Exactly solvable pieces for the SU(3) Heisenberg model on a modulated body-centred cubic lattice, J = (1, 1/4, 1/3, 1)

SU(3) spins, each with three colours, sit on an infinite body-centred cubic lattice with a periodic pattern of couplings. Its 3D cell has three sites (A, B1, B2), and B1(0,−1,0) is B1 shifted by (0,−1,0) cells. Each cell's twelve bonds form four symmetry classes:
class 1, J₁ = 1: A–B1, A–B1(0,−1,0), A–B1(0,−1,−1), A–B2, A–B2(0,0,−1), A–B2(0,−1,−1) (making sheets)
class 2, J₂ = 1/4: B1–B2(−1,0,0), B1–B2(−1,1,0), B1–B2(−1,0,−1) (making sheets)
class 3, J₃ = 1/3: A–A(1,0,0) (making chains)
class 4, J₄ = 1: B1–B1(1,0,0), B2–B2(1,0,0) (making chains)
H = Σ J Pᵢⱼ counts each bond once, and Pᵢⱼ swaps two sites' colours. Bound the ground-state energy per site, e.

Decimal bounds are rounded outwards (lower ones down, upper ones up). Gaps and percentages come from the printed numbers.

Let pₖ be the mean of ⟨P⟩ over class k. The classes have 2, 1, 1/3 and 2/3 bonds per site, so e = 2p₁ + (1/4)p₂ + (1/9)p₃ + (2/3)p₄. An operator inequality on a small piece, averaged over its symmetry copies, constrains p₁, p₂, p₃ and p₄ in any state. Minimizing e under such constraints gives a lower bound. A piece's sites are numbered as listed. The sum C of all swaps within a set equals Σ (column − row) over the boxes of its Young diagram, which has at most three rows, and subsets' diagrams combine by the Littlewood–Richardson rule. Diagrams are given by row lengths, in the order of the C terms.

Single bonds allow −1 ≤ p₁, p₂, p₃, p₄ ≤ 1, so e ≥ −109/36, with the optimum p = (−1, −1, −1, −1).

Stars.
(a) On the five-arm star {B1, A, A(0,1,0), B1(1,0,0), B1(−1,0,0), A(0,1,1)}, P₁₂+P₁₃+P₁₄+P₁₅+P₁₆ = C(1…6) − C(2…6) has minimum −2, at [3,2,1] [3,2] (C = 0, 2) and [4,1,1] [4,1] (C = 3, 5), and next −1, for example at [2³] [2,2,1] (C = −3, −2). Its bonds 1–2, 1–3, 1–6 (class 1) and 1–4, 1–5 (class 4) give 3p₁ + 2p₄ ≥ −2, which the last optimum's −5 violates.
(b) On the six-arm star {A, B1, B2, B1(0,−1,0), B2(0,0,−1), B1(0,−1,−1), B2(0,−1,−1)}, P₁₂+P₁₃+P₁₄+P₁₅+P₁₆+P₁₇ = C(1…7) − C(2…7) has minimum −2, at [3,3,1] [3,3] (C = 1, 3), [4,2,1] [4,2] (C = 3, 5) and [5,1,1] [5,1] (C = 7, 9), and next −1. Its six bonds of class 1 give 6p₁ ≥ −2, which the last optimum's −6 violates.
(c) On the eight-arm star {A, B1, B2, A(1,0,0), A(−1,0,0), B1(0,−1,0), B2(0,0,−1), B1(0,−1,−1), B2(0,−1,−1)}, P₁₂+P₁₃+P₁₄+P₁₅+P₁₆+P₁₇+P₁₈+P₁₉ = C(1…9) − C(2…9) has minimum −2, at [4,4,1] [4,4] (C = 6, 8), [5,3,1] [5,3] (C = 8, 10), [6,2,1] [6,2] (C = 12, 14) and others, and next −1. Its bonds 1–2, 1–3, 1–6, 1–7, 1–8, 1–9 (class 1) and 1–4, 1–5 (class 3) give 6p₁ + 2p₃ ≥ −2, which the last optimum's −8 violates.
(d) The eight-arm star {B1, A, A(0,1,0), B1(1,0,0), B1(−1,0,0), B2(−1,0,0), A(0,1,1), B2(−1,1,0), B2(−1,0,−1)} has the levels of (c). Its bonds 1–2, 1–3, 1–7 (class 1), 1–6, 1–8, 1–9 (class 2) and 1–4, 1–5 (class 4) give 3p₁ + 3p₂ + 2p₄ ≥ −2, which the last optimum's −8 violates.
By (a), (b), (c) and (d), e = (1/4)(3p₁ + 2p₄) + (1/9)(6p₁) + (1/18)(6p₁ + 2p₃) + (1/12)(3p₁ + 3p₂ + 2p₄) ≥ −1/2 − 2/9 − 1/9 − 1/6 = −1, now at p = (−1/3, 0, 0, −1/2).

Complete multipartite pieces.
(e) On the square {A, A(0,1,0), B1, B2(0,0,−1)} (opposite corners first), P₁₃+P₁₄+P₂₃+P₂₄ = C(1…4) − C(3,4) − C(1,2) has minimum −2, at [2,1,1] [2] [1,1] (C = −2, 1, −1) and [2,2] [2] [2] (C = 0, 1, 1), up to swapping like groups of sites, and next 0, for example at [2,1,1] [1,1] [1,1] (C = −2, −1, −1). Its four bonds of class 1 give 4p₁ ≥ −2, which the last optimum's −4/3 satisfies.
They gain nothing, as p = (−1/3, 0, 0, −1/2) still satisfies all 12 inequalities kept for these pieces. The others aren't listed here.

Trial states give upper bounds.
A group of n sites, antisymmetrized in n colours, has P = −1 inside. Between groups of n and m sites with s colours in common, ⟨P⟩ = s/(nm).
Colour {A, B2} with 1,2, {B1} with 3, {A(0,0,1)} with 3, {B1(0,0,1), B1(−1,0,1)} with 1,2, {B2(0,0,1), A(0,0,2)} with 1,2 and {B2(0,0,2)} with 3, and repeat by (2,1,0), (1,0,1) and (0,1,1). Then p₁ = (2 × (−1) + 12 × 0 + 4 × 1/2)/18 = 0, p₂ = (6 × 0 + 3 × 1/2)/9 = 1/6, p₃ = (2 × 0 + 1/2)/3 = 1/6 and p₄ = (−1 + 4 × 0 + 1/2)/6 = −1/12, so e ≤ 1/216 < 0.0047.
Colour {A, B1, B2} with 1,2,3, and repeat in every cell. Then p₁ = (2 × (−1) + 4 × 1/3)/6 = −1/9, p₂ = 1/3, p₃ = 1/3 and p₄ = 1/3, so e ≤ 13/108 < 0.1204.
Random colours have e = 109/108, and the first state gains 217/216 on that.

Each row keeps the pieces above it, except in the last column. Gaps run from the exact fractions above to the 1/216 of the first state, relative to that gain.
pieces added | inequalities kept for these pieces (the strongest for each left side) | e ≥ | gap | e ≥ from these and single bonds
single bonds | 8 | −3.0278 | 302% | −3.0278
stars | 28 | −1.0000 | 100% | −1.0000
complete multipartite pieces | 12 | −1.0000 | 100% | −1.6667
The last column also rests on:
  2p₁ + p₃ + p₄ ≥ −2, from equal weights on the square {A, B1(1,0,0), B1, A(1,0,0)} (opposite corners first)
  2p₁ + p₂ + p₄ ≥ −2, from equal weights on the square {A, B1(1,0,0), B1, B2} (opposite corners first)
  for complete multipartite pieces, e = (11/36)p₄ + (23/72)(4p₁) + (1/9)(2p₁ + p₃ + p₄) + (1/4)(2p₁ + p₂ + p₄) ≥ −11/36 − 23/36 − 2/9 − 1/2 = −5/3
Of the inequalities kept in all rows together, 33 aren't printed above, as no bound in the table needs them.

So −1.0000 ≤ e ≤ 0.0047. The first state leaves slack 11/6 in (a), 2 in (b), 7/3 in (c) and 7/3 in (d). Multiplied by 1/4, 1/9, 1/18 and 1/12, that is 46%, 22%, 13% and 19% of the gap of 217/216. With e ≤ 1/216, single bonds and the lettered inequalities force −0.334 ≤ p₁ ≤ 0.448.

Varying J₄ alone also uses:
  3p₁ + 3p₂ ≥ −2, from equal weights on the six-arm star {B1, A, A(0,1,0), B2(−1,0,0), A(0,1,1), B2(−1,1,0), B2(−1,0,−1)}
The bound is then a broken line:
J₄ | optimal p | e ≥
0 to 1/4 | (−1/3, −1/3, 0, 0) | −3/4
1/4 to 5/3 | (−1/3, 0, 0, −1/2) | −2/3 − (1/3)J₄
5/3 to 2 | (0, 0, −1, −1) | −1/9 − (2/3)J₄